Barta and Temple with polynomials for a Coulomb-plus-quadratic potential in a ball

(a) A particle in the unit ball, with ψ = 0 on the boundary, has H = −∇² + V with V = 4/r − 4r² (ħ²/2m = 1). E₀ is its lowest energy with angular momentum ℓ = 2. Enclose E₀.
(b) As in (a), with V = 4/r − 8r².

Bounds are rounded outwards (lower ones down, upper ones up), the second level without V is rounded down, and energy variances are rounded up. Gaps and percentages come from the rounded numbers as printed.

(a) Writing ψ = r²Yf(r), with Y a spherical harmonic, makes f a radial function in 7 dimensions, with ∇²f = f″ + 6f′/r and weight r⁶.

If f > 0 inside, Barta's inequality gives E₀ ≥ inf U, where U = Hf/f.

For f = (1 − r)(1 − 3r/4) = 1 − 7r/4 + 3r²/4, Hf = 29/(2r) − 35/2 + 3r − 4r² + 7r³ − 3r⁴, and
  r(4 − 3r)(U − 35) = 58 − 152r + 105r² − 16r³ + 12r⁴ = 12r²(r − 2/3)² + (299/3)(r − 228/299)² + 14/299 ≥ 0
so E₀ ≥ 35.

For f = (1 − r)(1 − r/3 − r²/3) = 1 − 4r/3 + r³/3, Hf = 12/r − 16/3 − 8r − 8r²/3 + 16r³/3 − 4r⁵/3, and
  r(3 − r − r²)(U − 179/5) = 36 − 437r/5 + 159r²/5 + 119r³/5 + 4r⁴ + 4r⁵ = r(r − 3/4)²(731/20 + 10r + 4r²) + 81(r − 2/3)² + 13r/320 ≥ 0
so E₀ ≥ 179/5 = 35.8.

Without V the second level of this sector is j² > 82, with j the second zero of the Bessel function of order 5/2. As
  rV = 4 − 4r³ = (1 − r)(4 + 4r + 4r²) ≥ 0
H's second level is E₁ ≥ 82 = ρ. If E₁ ≥ ρ, then (H − E₀)(H − ρ) ≥ 0, so a state of mean energy η < ρ and variance σ² gives Temple's bounds η − σ²/(ρ − η) ≤ E₀ ≤ η.

For f = 1 − 7r/4 + 3r²/4, (H − 38)f = 29/(2r) − 111/2 + 139r/2 − 65r²/2 + 7r³ − 3r⁴. Averaging over the normalized measure, ⟨rⁿ⟩ = 7/(n + 7). Then
  ‖f‖² = ⟨1 − 7r/2 + 73r²/16 − 21r³/8 + 9r⁴/16⟩ = 1 − 49/16 + 511/144 − 147/80 + 63/176 = 13/1980
  (f, (H − 38)f) = ⟨29/(2r) − 647/8 + 355r/2 − 783r²/4 + 116r³ − 317r⁴/8 + 21r⁵/2 − 9r⁶/4⟩ = 203/12 − 647/8 + 2485/16 − 609/4 + 406/5 − 2219/88 + 49/8 − 63/52 = 59/34320
  ‖(H − 38)f‖² = ⟨841/(4r²) − 3219/(2r) + 20383/4 − 8657r + 34563r²/4 − 10763r³/2 + 9449r⁴/4 − 872r⁵ + 244r⁶ − 42r⁷ + 9r⁸⟩ = 5887/20 − 7511/4 + 20383/4 − 60599/8 + 80647/12 − 75341/20 + 6013/4 − 1526/3 + 1708/13 − 21 + 21/5 = 55/312
so η = 38 + (59/34320)/(13/1980) = 25865/676 and σ² = (55/312)/(13/1980) − (177/676)² < 26.8. Thus E₀ ≥ 25865/676 − 26.8/(82 − 25865/676) > 37.64.

So 37.64 ≤ E₀ ≤ 38.27, a gap of 1.9% of the kinetic energy (33.3). Numerically (uncertified) E₀ ≈ 37.886. On the same scale the lower bounds 35.00, 35.80 and 37.64 miss it by 8.7%, 6.3% and 0.74%, and the upper by 1.2%.

(b) For f = (1 − r)(1 − 2r/3) = 1 − 5r/3 + 2r²/3, Hf = 14/r − 16 + 8r/3 − 8r² + 40r³/3 − 16r⁴/3, and
  r(1 − r)(3 − 2r)(U − 65/2) = 42 − 291r/2 + 341r²/2 − 89r³ + 40r⁴ − 16r⁵ = (r − 3/4)²[(1 − r)(56 + 16r²) + 8] + (27/2)(r − 2/3)² ≥ 0
so E₀ ≥ 65/2 = 32.5.

For f = (1 − r)(1 + r/2 − r²) = 1 − r/2 − 3r²/2 + r³, Hf = 7/r + 19 − 30r − 4r² + 4r³ + 12r⁴ − 8r⁵, and
  r(2 + r − 2r²)(U − 172/5) = 14 − 84r/5 − 212r²/5 + 264r³/5 − 8r⁴ + 16r⁵ = r(r − 2/3)²(952/15 + 40r/3 + 16r²) + (980/27)(r − 31/50)² + 161/3375 ≥ 0
so E₀ ≥ 172/5 = 34.4.

As
  r(V + 4) = 4 + 4r − 8r³ = (1 − r)(4 + 8r + 8r²) ≥ 0
H's second level is E₁ ≥ 82 − 4 = 78 = ρ.

For f = 1 − r/2 − 3r²/2 + r³, (H − 36)f = 7/r − 17 − 12r + 50r² − 32r³ + 12r⁴ − 8r⁵. Averaging over the normalized measure, ⟨rⁿ⟩ = 7/(n + 7). Then
  ‖f‖² = ⟨1 − r − 11r²/4 + 7r³/2 + 5r⁴/4 − 3r⁵ + r⁶⟩ = 1 − 7/8 − 77/36 + 49/20 + 35/44 − 7/4 + 7/13 = 1031/51480
  (f, (H − 36)f) = ⟨7/r − 41/2 − 14r + 177r²/2 − 56r³ − 59r⁴ + 84r⁵ − 46r⁶ + 24r⁷ − 8r⁸⟩ = 49/6 − 41/2 − 49/4 + 413/6 − 196/5 − 413/11 + 49 − 322/13 + 12 − 56/15 = 17/8580
  ‖(H − 36)f‖² = ⟨49/r² − 238/r + 121 + 1108r − 2004r² + 56r³ + 2748r⁴ − 3216r⁵ + 2416r⁶ − 1568r⁷ + 656r⁸ − 192r⁹ + 64r¹⁰⟩ = 343/5 − 833/3 + 121 + 1939/2 − 4676/3 + 196/5 + 19236/11 − 1876 + 16912/13 − 784 + 4592/15 − 84 + 448/17 = 2511/24310
so η = 36 + (17/8580)/(1031/51480) = 37218/1031 and σ² = (2511/24310)/(1031/51480) − (102/1031)² < 5.15. Thus E₀ ≥ 37218/1031 − 5.15/(78 − 37218/1031) > 35.976.

So 35.976 ≤ E₀ ≤ 36.099, a gap of 0.37% of the kinetic energy (33.4). Numerically (uncertified) E₀ ≈ 36.0599. On the same scale the lower bounds 32.500, 34.400 and 35.976 miss it by 11%, 5.0% and 0.25%, and the upper by 0.12%.